Truncating the repulsion without losing the lower bound

Example 1: uracil, in the valence orbitals of 6-31G

Uracil (C₄H₄N₂O₂, SMILES O=c1cc[nH]c(=O)[nH]1, with its heavy atoms numbered from the left). Its nuclei are fixed at these points, in Å:
O1 −0.981 −2.307 0
C2 −0.338 −1.285 0
C3 1.112 −1.177 0
C4 1.7 0.03 0
N5 0.971 1.181 0
C6 −0.412 1.201 0
O7 −1.041 2.229 0
N8 −0.983 −0.046 0
H9 1.68 −2.09 0
H10 2.774 0.152 0
H11 1.425 2.083 0
H12 −1.997 −0.069 0
We keep 42 electrons in 36 localized RHF/6-31G valence orbitals, freeze 16 core electrons and leave out everything beyond the span of the intrinsic atomic orbitals (built on a minimal ANO-RCC basis). Filled in Hartree–Fock: 1 = sp(O1), 2 = p(O1), 3 = σ(O1–C2), 4 = πz(O1–C2), 5 = σ(C2–C3), 6 = σ(C2–N8), 7 = σ(C3–C4), 8 = πz(C3–C4), 9 = σ(C3–H9), 10 = σ(C4–N5), 11 = σ(C4–H10), 12 = pz(N5), 13 = σ(N5–C6), 14 = σ(N5–H11), 15 = σ(C6–O7), 16 = πz(C6–O7), 17 = σ(C6–N8), 18 = sp(O7), 19 = p(O7), 20 = pz(N8), 21 = σ(N8–H12). Empty: 22 = σ*(O1–C2), 23 = πz*(O1–C2), 24 = σ*(C2–C3), 25 = σ*(C2–N8), 26 = σ*(C3–C4), 27 = πz*(C3–C4), 28 = σ*(C3–H9), 29 = σ*(C4–N5), 30 = σ*(C4–H10), 31 = σ*(N5–C6), 32 = σ*(N5–H11), 33 = σ*(C6–O7), 34 = πz*(C6–O7), 35 = σ*(C6–N8), 36 = σ*(N8–H12).

H is the Hamiltonian in these orbitals, defined by its integrals rounded to doubles, and E₀ is its lowest singlet energy, in this finite basis and not the continuum. Energies are in millihartree, measured from the Hartree–Fock energy, rounded to −412.27839 hartree. Hartree–Fock means the solution that our iterations reach, which need not be the lowest. Bounds are proved, rounding errors included, and other numbers are only computed. The bounds are rounded outwards, and the windows between them come from the printed numbers. A solve can stop short of its optimum, usually by under 0.1 millihartree, so two solves of the same program can differ slightly.

A lower bound comes from a semidefinite program that writes H minus the bound as a sum of squares, plus terms that vanish at this electron number and spin. The P, Q and G conditions supply the squares O†O in which O is a sum of terms a_p a_q (P), of terms a†_p a†_q (Q), or of terms a†_p a_q and a constant (G). The T2′ condition supplies (C + u)†(C + u) + (C + v)(C + v)†, whose three-body parts cancel. Here C is a sum of cubic terms a†_p a_q a_r, and u and v are sums of single annihilators. We use the doublet part of T2′, in which C has spin ½ and is a sum of terms E_pq a_r, where E_pq = a†_p↑ a_q↑ + a†_p↓ a_q↓. The dual program minimizes the energy over one- and two-electron density matrices that give the vanishing terms a zero mean and no allowed square a negative one. No real state need have these relaxed density matrices.

An upper bound comes from a trial state, for which we try two or more choices of orbitals and starting point, suggested by a rough solve with T2′, and keep the most promising. Apart from the bound, we compute the state's second-order perturbation correction, from a random sample of its terms if there are too many to sum.

A selected-CI trial state of about 2 million determinants in localized orbitals gives E₀ ≤ −457.3, and second-order perturbation theory would lower its energy by 8.7. P, Q and G give E₀ ≥ −660.9, so the window between the bounds is 203.6 wide. Adding T2′ gives E₀ ≥ −475.2, a window of 17.9.

Large calculations often approximate the integrals by a few factors, but simply dropping the rest could move the energy either way. Here is a truncation that can only lower it. As a matrix on the 36·37/2 = 666 pairs of orbitals, (pq|rs) is positive semidefinite, so it is a sum of products L_pq L_rs, with symmetric factors L. Let L̂ = Σ L_pq a†_p a_q, summed over spin. Each factor contributes ½L̂² to H, less a one-electron term that cancels the self-repulsion. We keep every one-electron term. But for all except the first k factors we replace ½L̂² by its tangent ℓL̂ − ½ℓ², which lowers H by the square ½(L̂ − ℓ)². We then bound what is left with P, Q, G and T2′.

With ℓ equal to the trial state's mean of L̂, the loss is, to first order, half the sum of the dropped factors' variances, unless the truncation brings another state down. Any orthogonal mixing of the factors gives the same integrals, so we compare four ways to choose them. For each we show some factors, with their largest elements L_pq in √hartree, and then truncate further and further.

Eigenvectors. Diagonalize the matrix (pq|rs) on ordered pairs, and take the largest eigenvalues first.
factor | largest elements | Σ L_pq² | variance in the trial state
1 | 0.62 at 35,35: σ*(C6–N8), σ*(C6–N8); 0.62 at 17,17; 0.61 at 6,6 | 10000 | 48
2 | 0.55 at 3,3: σ(O1–C2), σ(O1–C2); 0.51 at 22,22; 0.48 at 2,2 | 3900 | 220
3 | 0.45 at 29,29: σ*(C4–N5), σ*(C4–N5); 0.44 at 7,7; 0.44 at 26,26 | 3300 | 240
5 | 0.36 at 14,14: σ(N5–H11), σ(N5–H11); −0.33 at 9,9; −0.32 at 28,28 | 2100 | 340
38 | 0.08 at 13,13: σ(N5–C6), σ(N5–C6); −0.07 at 17,17; −0.07 at 10,10 | 110 | 30
56 | 0.08 at 19,19: p(O7), p(O7); −0.08 at 16,16; 0.06 at 33,19 | 82 | 34
61 | 0.07 at 4,2: πz(O1–C2), p(O1); 0.07 at 19,16; −0.05 at 22,4 | 77 | 38
Keeping the first k:
k | largest error in an integral | half the dropped variance in Hartree–Fock | in the trial state | E₀ ≥ | loss
211 | 0.0060 | 0.42 | 0.41 | −475.6 | 0.4
174 | 0.019 | 1.2 | 1.2 | −476.4 | 1.2
122 | 1.2 | 19 | 18 | −493.5 | 18.3
75 | 12 | 110 | 120 | −599.2 | 124.0
63 | 15 | 390 | 390 | −875.9 | 400.7

Pivoted Cholesky. Each factor removes the largest remaining diagonal element (pq|pq).
factor | largest elements | Σ L_pq² | variance in the trial state
1 | 0.95 at 3,3: σ(O1–C2), σ(O1–C2); 0.82 at 22,22; 0.70 at 2,2 | 5200 | 120
2 | 0.93 at 15,15: σ(C6–O7), σ(C6–O7); 0.80 at 33,33; 0.68 at 19,19 | 4700 | 140
3 | 0.84 at 10,10: σ(C4–N5), σ(C4–N5); 0.75 at 29,29; 0.55 at 12,12 | 3900 | 220
5 | 0.76 at 9,9: σ(C3–H9), σ(C3–H9); 0.71 at 28,28; 0.37 at 26,26 | 2100 | 150
16 | 0.37 at 36,21: σ*(N8–H12), σ(N8–H12); −0.15 at 36,36; −0.09 at 35,17 | 370 | 250
58 | 0.16 at 23,23: πz*(O1–C2), πz*(O1–C2); −0.10 at 23,4; 0.06 at 22,22 | 73 | 31
63 | 0.15 at 25,25: σ*(C2–N8), σ*(C2–N8); 0.03 at 24,24; 0.03 at 22,22 | 32 | 4.3
Keeping the first k:
k | largest error in an integral | half the dropped variance in Hartree–Fock | in the trial state | E₀ ≥ | loss
211 | 0.025 | 0.82 | 0.83 | −476.0 | 0.8
174 | 0.065 | 2.9 | 2.9 | −478.0 | 2.8
122 | 1.3 | 39 | 39 | −514.1 | 38.9
75 | 14 | 570 | 560 | −1043.6 | 568.4

Fluctuations in Hartree–Fock. Mix the factors so that their covariance matrix in Hartree–Fock is diagonal, and take the largest variance first. To break ties, we first add 10⁻⁴ times their overlap matrix Σ L_pq L′_pq.
factor | largest elements | Σ L_pq² | variance in the trial state
1 | 0.33 at 22,3: σ*(O1–C2), σ(O1–C2); 0.32 at 1,1; 0.29 at 23,4 | 1600 | 470
2 | 0.27 at 33,15: σ*(C6–O7), σ(C6–O7); −0.25 at 31,13; −0.22 at 18,18 | 1100 | 470
3 | 0.30 at 20,20: pz(N8), pz(N8); 0.28 at 6,6; 0.27 at 21,21 | 1400 | 460
5 | 0.36 at 10,10: σ(C4–N5), σ(C4–N5); 0.36 at 29,29; −0.29 at 26,7 | 1600 | 430
9 | 0.31 at 28,28: σ*(C3–H9), σ*(C3–H9); 0.26 at 9,9; −0.25 at 30,30 | 590 | 190
21 | 0.26 at 21,21: σ(N8–H12), σ(N8–H12); 0.21 at 36,36; −0.14 at 14,14 | 490 | 120
59 | 0.23 at 2,1: p(O1), sp(O1); 0.06 at 25,1; −0.04 at 24,1 | 130 | 18
Keeping the first k:
k | largest error in an integral | half the dropped variance in Hartree–Fock | in the trial state | E₀ ≥ | loss
211 | 3.2 | 0.023 | 1.4 | −476.7 | 1.5
174 | 11 | 0.14 | 3.8 | −479.4 | 4.2
122 | 21 | 2.5 | 12 | −488.6 | 13.4
75 | 370 | 47 | 64 | −543.3 | 68.1
63 | 390 | 97 | 120 | −601.8 | 126.6
39 | 410 | 440 | 470 | −976.4 | 501.2

Fluctuations in the trial state. Do the same with their covariance in the trial state.
factor | largest elements | Σ L_pq² | variance in the trial state
1 | 0.25 at 33,15: σ*(C6–O7), σ(C6–O7); 0.23 at 35,17; −0.23 at 31,13 | 980 | 480
2 | 0.28 at 22,3: σ*(O1–C2), σ(O1–C2); −0.25 at 12,12; 0.24 at 1,1 | 1300 | 470
3 | 0.31 at 13,13: σ(N5–C6), σ(N5–C6); 0.29 at 31,31; 0.25 at 12,12 | 1400 | 460
5 | 0.33 at 29,29: σ*(C4–N5), σ*(C4–N5); 0.32 at 10,10; −0.31 at 26,7 | 1500 | 430
8 | 0.34 at 3,3: σ(O1–C2), σ(O1–C2); 0.33 at 22,22; 0.32 at 15,15 | 1700 | 230
23 | 0.16 at 4,1: πz(O1–C2), sp(O1); 0.12 at 4,3; 0.12 at 23,1 | 280 | 110
29 | 0.13 at 21,21: σ(N8–H12), σ(N8–H12); −0.12 at 3,3; −0.12 at 15,15 | 310 | 86
Keeping the first k:
k | largest error in an integral | half the dropped variance in Hartree–Fock | in the trial state | E₀ ≥ | loss
211 | 0.33 | 0.072 | 0.12 | −475.3 | 0.1
174 | 4.4 | 0.33 | 0.50 | −475.7 | 0.5
122 | 130 | 4.3 | 6.7 | −482.4 | 7.2
75 | 330 | 48 | 63 | −540.8 | 65.6
63 | 380 | 97 | 120 | −600.5 | 125.3
39 | 400 | 440 | 470 | −972.3 | 497.1

The point ℓ can matter too. Any other choice adds ½ Σ (⟨L̂⟩ − ℓ)² to the first-order loss. Keeping 122 eigenvectors:
ℓ for each factor | that addition, in the trial state | E₀ ≥ | loss
its mean in the trial state | 0 | −493.5 | 18.3
its mean in Hartree–Fock | 0.019 | −493.5 | 18.3
0 | 1.5 | −495.0 | 19.8

Among these tries, the fewest factors that still beat P, Q and G on the whole H are 63 for Hartree–Fock fluctuations, 63 for trial-state fluctuations, 75 for eigenvectors and 122 for Cholesky factors.

Example 2: the molecule C₃H₇N (SMILES CC=CN), in the valence orbitals of 6-31G

The definitions and methods carry over from above, with every symbol now referring to this example.

The molecule C₃H₇N (SMILES CC=CN, with its heavy atoms numbered from the left). Its nuclei are fixed at these points, in Å:
C1 −0.001 0.096 1.907
C2 0.02 −0.408 0.502
C3 0.002 0.375 −0.57
N −0.089 −0.066 −1.885
H5 0.871 −0.262 2.456
H6 −0.002 1.183 1.927
H7 −0.888 −0.263 2.43
H8 0.033 −1.484 0.381
H9 −0.018 1.453 −0.469
H10 0.116 −1.049 −2.002
H11 0.385 0.511 −2.563
We keep 24 electrons in 23 localized RHF/6-31G valence orbitals, freeze 8 core electrons and leave out everything beyond the span of the intrinsic atomic orbitals (built on a minimal ANO-RCC basis). Filled in Hartree–Fock: 1 = σ(C1–C2), 2 = σ(C1–H5), 3 = σ(C1–H6), 4 = σ(C1–H7), 5 = σ(C2–C3), 6 = π(C2–C3), 7 = σ(C2–H8), 8 = σ(C3–N), 9 = σ(C3–H9), 10 = sp(N), 11 = σ(N–H10), 12 = σ(N–H11). Empty: 13 = σ*(C1–C2), 14 = σ*(C1–H5), 15 = σ*(C1–H6), 16 = σ*(C1–H7), 17 = σ*(C2–C3), 18 = π*(C2–C3), 19 = σ*(C2–H8), 20 = σ*(C3–N), 21 = σ*(C3–H9), 22 = σ*(N–H10), 23 = σ*(N–H11).

Energies are in millihartree, measured from the Hartree–Fock energy, rounded to −172.03199 hartree.

A selected-CI trial state of about 1 million determinants in localized orbitals gives E₀ ≤ −265.2, and second-order perturbation theory would lower its energy by 0.78. P, Q and G give E₀ ≥ −361.1, so the window between the bounds is 95.9 wide. Adding T2′ gives E₀ ≥ −268.3, a window of 3.1.

Eigenvectors.
factor | largest elements | Σ L_pq² | variance in the trial state
1 | 0.68 at 17,17: σ*(C2–C3), σ*(C2–C3); 0.68 at 5,5; 0.66 at 20,20 | 7300 | 64
2 | 0.47 at 12,12: σ(N–H11), σ(N–H11); 0.45 at 10,10; 0.44 at 11,11 | 3100 | 220
3 | 0.41 at 5,5: σ(C2–C3), σ(C2–C3); 0.39 at 17,17; −0.29 at 12,12 | 1800 | 260
5 | 0.26 at 12,12: σ(N–H11), σ(N–H11); 0.24 at 23,23; 0.19 at 3,3 | 690 | 190
9 | 0.23 at 11,11: σ(N–H10), σ(N–H10); 0.23 at 22,22; −0.20 at 7,7 | 540 | 160
18 | 0.10 at 14,2: σ*(C1–H5), σ(C1–H5); −0.09 at 10,10; −0.08 at 16,4 | 240 | 120
30 | 0.07 at 1,1: σ(C1–C2), σ(C1–C2); −0.05 at 7,7; 0.05 at 13,13 | 84 | 36
Keeping the first k:
k | largest error in an integral | half the dropped variance in Hartree–Fock | in the trial state | E₀ ≥ | loss
137 | 0.0031 | 0.091 | 0.090 | −268.4 | 0.1
101 | 0.025 | 0.90 | 0.89 | −269.2 | 0.9
74 | 1.4 | 12 | 12 | −280.5 | 12.2
56 | 2.6 | 44 | 46 | −314.4 | 46.1
37 | 15 | 190 | 190 | −459.8 | 191.5
25 | 35 | 400 | 390 | −667.0 | 398.7

Pivoted Cholesky.
factor | largest elements | Σ L_pq² | variance in the trial state
1 | 0.87 at 8,8: σ(C3–N), σ(C3–N); 0.79 at 20,20; 0.61 at 10,10 | 4900 | 140
2 | 0.80 at 2,2: σ(C1–H5), σ(C1–H5); 0.75 at 14,14; 0.48 at 16,16 | 3000 | 110
3 | 0.74 at 7,7: σ(C2–H8), σ(C2–H8); 0.69 at 19,19; 0.34 at 17,17 | 1900 | 140
5 | 0.68 at 12,12: σ(N–H11), σ(N–H11); 0.58 at 23,23; 0.29 at 10,10 | 1200 | 96
14 | 0.35 at 19,7: σ*(C2–H8), σ(C2–H8); 0.09 at 17,5; −0.09 at 13,1 | 340 | 230
33 | 0.17 at 11,10: σ(N–H10), sp(N); 0.11 at 22,10; −0.05 at 18,11 | 110 | 40
45 | 0.12 at 19,17: σ*(C2–H8), σ*(C2–C3); 0.10 at 19,5; 0.09 at 17,7 | 110 | 52
Keeping the first k:
k | largest error in an integral | half the dropped variance in Hartree–Fock | in the trial state | E₀ ≥ | loss
137 | 0.012 | 0.21 | 0.21 | −268.5 | 0.2
101 | 0.12 | 2.5 | 2.5 | −270.8 | 2.5
74 | 1.7 | 28 | 28 | −296.3 | 28.0
56 | 6.0 | 110 | 110 | −378.9 | 110.6
37 | 20 | 520 | 500 | −780.6 | 512.3

Fluctuations in Hartree–Fock.
factor | largest elements | Σ L_pq² | variance in the trial state
1 | 0.33 at 17,5: σ*(C2–C3), σ(C2–C3); 0.32 at 18,6; −0.23 at 9,9 | 1100 | 430
2 | 0.44 at 10,10: sp(N), sp(N); 0.33 at 12,12; 0.32 at 8,8 | 1500 | 420
3 | 0.31 at 13,13: σ*(C1–C2), σ*(C1–C2); 0.29 at 1,1; 0.29 at 14,14 | 1300 | 400
5 | 0.23 at 21,21: σ*(C3–H9), σ*(C3–H9); 0.23 at 9,9; −0.21 at 7,7 | 620 | 220
7 | 0.18 at 15,15: σ*(C1–H6), σ*(C1–H6); 0.18 at 22,22; 0.18 at 23,12 | 430 | 200
18 | 0.11 at 6,5: π(C2–C3), σ(C2–C3); −0.10 at 2,2; 0.10 at 4,4 | 270 | 100
46 | 0.25 at 11,11: σ(N–H10), σ(N–H10); 0.22 at 22,22; 0.10 at 9,9 | 200 | 5.2
Keeping the first k:
k | largest error in an integral | half the dropped variance in Hartree–Fock | in the trial state | E₀ ≥ | loss
137 | 0.27 | under 0.001 | 0.15 | −268.4 | 0.1
101 | 12 | 0.024 | 3.9 | −272.4 | 4.1
74 | 24 | 0.98 | 8.3 | −277.0 | 8.7
56 | 280 | 9.4 | 19 | −288.2 | 19.9
37 | 390 | 51 | 65 | −335.6 | 67.3
25 | 440 | 180 | 200 | −474.6 | 206.3

Fluctuations in the trial state.
factor | largest elements | Σ L_pq² | variance in the trial state
1 | 0.32 at 20,8: σ*(C3–N), σ(C3–N); −0.26 at 10,10; −0.23 at 17,5 | 1000 | 440
2 | 0.32 at 10,10: sp(N), sp(N); 0.31 at 8,8; 0.30 at 20,20 | 1300 | 420
3 | 0.37 at 13,13: σ*(C1–C2), σ*(C1–C2); 0.34 at 1,1; 0.27 at 14,14 | 1400 | 390
5 | 0.23 at 21,21: σ*(C3–H9), σ*(C3–H9); 0.22 at 9,9; −0.21 at 19,19 | 610 | 220
9 | 0.27 at 19,19: σ*(C2–H8), σ*(C2–H8); 0.24 at 7,7; 0.18 at 21,21 | 530 | 170
18 | 0.12 at 6,5: π(C2–C3), σ(C2–C3); −0.11 at 2,2; 0.09 at 18,17 | 270 | 100
46 | 0.06 at 12,12: σ(N–H11), σ(N–H11); 0.04 at 23,23; 0.04 at 4,4 | 18 | 5.1
Keeping the first k:
k | largest error in an integral | half the dropped variance in Hartree–Fock | in the trial state | E₀ ≥ | loss
137 | 0.099 | 0.0081 | 0.021 | −268.3 | within rounding
101 | 1.0 | 0.17 | 0.30 | −268.6 | 0.3
74 | 230 | 2.3 | 4.0 | −272.4 | 4.1
56 | 280 | 11 | 18 | −287.1 | 18.8
37 | 390 | 52 | 64 | −334.4 | 66.1
25 | 440 | 180 | 200 | −474.0 | 205.7

The point ℓ can matter too. Keeping 74 eigenvectors:
ℓ for each factor | that addition, in the trial state | E₀ ≥ | loss
its mean in the trial state | 0 | −280.5 | 12.2
its mean in Hartree–Fock | 0.018 | −280.5 | 12.2
0 | 1.7 | −282.2 | 13.9

Among these tries, the fewest factors that still beat P, Q and G on the whole H are 37 for Hartree–Fock fluctuations, 37 for trial-state fluctuations, 56 for eigenvectors and 74 for Cholesky factors.

Example 3: fulminic acid with its C–N bond stretched to 1.30 Å, in 6-31G

The definitions and methods carry over from above, with every symbol now referring to this example.

Fulminic acid (CHNO, SMILES C#[N+][O-]), with its C–N bond stretched from 1.15 to 1.30 Å. Its nuclei are fixed at these points, in Å:
C 0 0 1.267
N 0 0 −0.033
O 0 0 −1.211
H 0 0 2.31
We keep 16 electrons in 26 localized RHF/6-31G orbitals, and freeze 6 core electrons. Filled in Hartree–Fock: 1 = σ(C–N), 2 = πx(C–N), 3 = πy(C–N), 4 = σ(C–H), 5 = σ(N–O), 6 = s(O), 7 = px(O), 8 = py(O). Empty: 9 = σ*(C–N), 10 = πx*(C–N–O), 11 = πy*(C–N–O), 12 = σ*(C–H), 13 = σ*(N–O). Outer (empty, and beyond the valence shells): 14–17 = s, px, py, pz on C; 18–21 = s, px, py, pz on N; 22–25 = s, px, py, pz on O; 26 = s on H.

Energies are in millihartree, measured from the Hartree–Fock energy, rounded to −167.48626 hartree.

A selected-CI trial state of about 1 million determinants in localized orbitals gives E₀ ≤ −393.0, and second-order perturbation theory would lower its energy by 3.0. P, Q and G give E₀ ≥ −495.0, so the window between the bounds is 102.0 wide. Adding T2′ gives E₀ ≥ −400.8, a window of 7.8.

Eigenvectors.
factor | largest elements | Σ L_pq² | variance in the trial state
1 | 0.78 at 5,5: σ(N–O), σ(N–O); 0.78 at 13,13; 0.71 at 1,1 | 9700 | 140
2 | 0.52 at 6,6: s(O), s(O); −0.48 at 4,4; −0.46 at 12,12 | 3700 | 440
3 | 0.35 at 12,12: σ*(C–H), σ*(C–H); 0.35 at 4,4; 0.29 at 10,2 | 2200 | 520
5 | 0.20 at 23,7: outer px(O), px(O); 0.20 at 24,8; 0.18 at 25,25 | 820 | 300
9 | 0.19 at 8,6: py(O), s(O); 0.14 at 24,22; −0.13 at 3,1 | 480 | 100
27 | 0.07 at 17,16: outer pz(C), outer py(C); 0.06 at 13,8; 0.06 at 16,9 | 140 | 56
42 | 0.07 at 23,7: outer px(O), px(O); −0.07 at 24,8; 0.06 at 19,2 | 66 | 42
Keeping the first k:
k | largest error in an integral | half the dropped variance in Hartree–Fock | in the trial state | E₀ ≥ | loss
154 | 0.0054 | 0.12 | 0.12 | −400.9 | 0.1
126 | 0.19 | 1.3 | 1.3 | −402.1 | 1.3
83 | 2.0 | 21 | 21 | −422.3 | 21.5
62 | 5.8 | 53 | 55 | −456.1 | 55.3
44 | 14 | 190 | 190 | −593.6 | 192.8
25 | 41 | 630 | 620 | −1042.4 | 641.6

Pivoted Cholesky.
factor | largest elements | Σ L_pq² | variance in the trial state
1 | 0.94 at 5,5: σ(N–O), σ(N–O); 0.86 at 13,13; 0.64 at 8,8 | 7200 | 230
2 | 0.81 at 4,4: σ(C–H), σ(C–H); 0.76 at 12,12; 0.53 at 26,26 | 3800 | 200
3 | 0.72 at 6,6: s(O), s(O); 0.44 at 22,22; 0.43 at 25,25 | 2300 | 330
5 | 0.43 at 26,26: outer s(H), outer s(H); −0.27 at 12,4; 0.17 at 12,12 | 550 | 150
23 | 0.20 at 24,8: outer py(O), py(O); 0.08 at 24,11; 0.08 at 22,6 | 140 | 89
37 | 0.15 at 19,2: outer px(N), πx(C–N); −0.11 at 19,10; −0.08 at 10,10 | 130 | 64
50 | 0.11 at 10,5: πx*(C–N–O), σ(N–O); −0.10 at 13,7; −0.09 at 13,2 | 150 | 87
Keeping the first k:
k | largest error in an integral | half the dropped variance in Hartree–Fock | in the trial state | E₀ ≥ | loss
154 | 0.021 | 0.35 | 0.35 | −401.2 | 0.4
126 | 0.26 | 3.3 | 3.4 | −404.2 | 3.4
83 | 3.0 | 54 | 55 | −456.1 | 55.3
62 | 9.0 | 200 | 200 | −607.0 | 206.2
44 | 15 | 520 | 510 | −917.9 | 517.1

Fluctuations in Hartree–Fock.
factor | largest elements | Σ L_pq² | variance in the trial state
1 | 0.56 at 6,6: s(O), s(O); 0.43 at 7,7; 0.43 at 8,8 | 2800 | 670
2 | 0.48 at 5,5: σ(N–O), σ(N–O); 0.46 at 13,13; −0.36 at 9,1 | 2700 | 540
3 | 0.56 at 9,9: σ*(C–N), σ*(C–N); 0.48 at 1,1; 0.40 at 10,10 | 2800 | 410
5 | 0.15 at 11,1: πy*(C–N–O), σ(C–N); 0.14 at 9,3; −0.12 at 20,18 | 340 | 170
12 | 0.16 at 2,1: πx(C–N), σ(C–N); 0.15 at 15,14; 0.15 at 10,4 | 430 | 120
34 | 0.07 at 20,2: outer py(N), πx(C–N); 0.07 at 19,3; −0.06 at 11,10 | 72 | 38
50 | 0.06 at 19,18: outer px(N), outer s(N); −0.06 at 17,15; −0.05 at 21,2 | 52 | 16
Keeping the first k:
k | largest error in an integral | half the dropped variance in Hartree–Fock | in the trial state | E₀ ≥ | loss
154 | 0.44 | under 0.001 | 0.079 | −400.9 | 0.1
126 | 2.3 | 0.0028 | 0.75 | −401.6 | 0.8
83 | 33 | 0.54 | 3.8 | −405.1 | 4.3
62 | 270 | 8.0 | 14 | −415.6 | 14.8
44 | 320 | 86 | 97 | −500.1 | 99.3
25 | 390 | 430 | 450 | −865.5 | 464.7

Fluctuations in the trial state.
factor | largest elements | Σ L_pq² | variance in the trial state
1 | 0.51 at 6,6: s(O), s(O); 0.40 at 7,7; 0.40 at 8,8 | 2600 | 680
2 | 0.52 at 13,13: σ*(N–O), σ*(N–O); 0.52 at 5,5; −0.34 at 9,1 | 2800 | 550
3 | 0.54 at 9,9: σ*(C–N), σ*(C–N); 0.44 at 1,1; 0.37 at 10,10 | 2500 | 410
5 | 0.19 at 5,5: σ(N–O), σ(N–O); −0.19 at 6,6; −0.16 at 13,6 | 400 | 180
10 | 0.27 at 6,6: s(O), s(O); 0.22 at 25,25; 0.17 at 22,22 | 510 | 160
23 | 0.13 at 8,6: py(O), s(O); −0.12 at 16,14; 0.10 at 24,22 | 200 | 61
33 | 0.08 at 11,11: πy*(C–N–O), πy*(C–N–O); 0.08 at 10,10; 0.07 at 12,9 | 130 | 41
Keeping the first k:
k | largest error in an integral | half the dropped variance in Hartree–Fock | in the trial state | E₀ ≥ | loss
154 | 0.81 | 0.0054 | 0.014 | −400.8 | within rounding
126 | 2.8 | 0.053 | 0.14 | −401.0 | 0.2
83 | 32 | 1.1 | 2.9 | −403.9 | 3.1
62 | 270 | 8.4 | 13 | −414.5 | 13.7
44 | 320 | 88 | 95 | −498.2 | 97.4
25 | 390 | 430 | 440 | −860.2 | 459.4

The point ℓ can matter too. Keeping 83 eigenvectors:
ℓ for each factor | that addition, in the trial state | E₀ ≥ | loss
its mean in the trial state | 0 | −422.3 | 21.5
its mean in Hartree–Fock | 0.012 | −422.3 | 21.5
0 | 1.6 | −423.9 | 23.1

Among these tries, the fewest factors that still beat P, Q and G on the whole H are 62 for eigenvectors, 62 for Hartree–Fock fluctuations, 62 for trial-state fluctuations and 83 for Cholesky factors.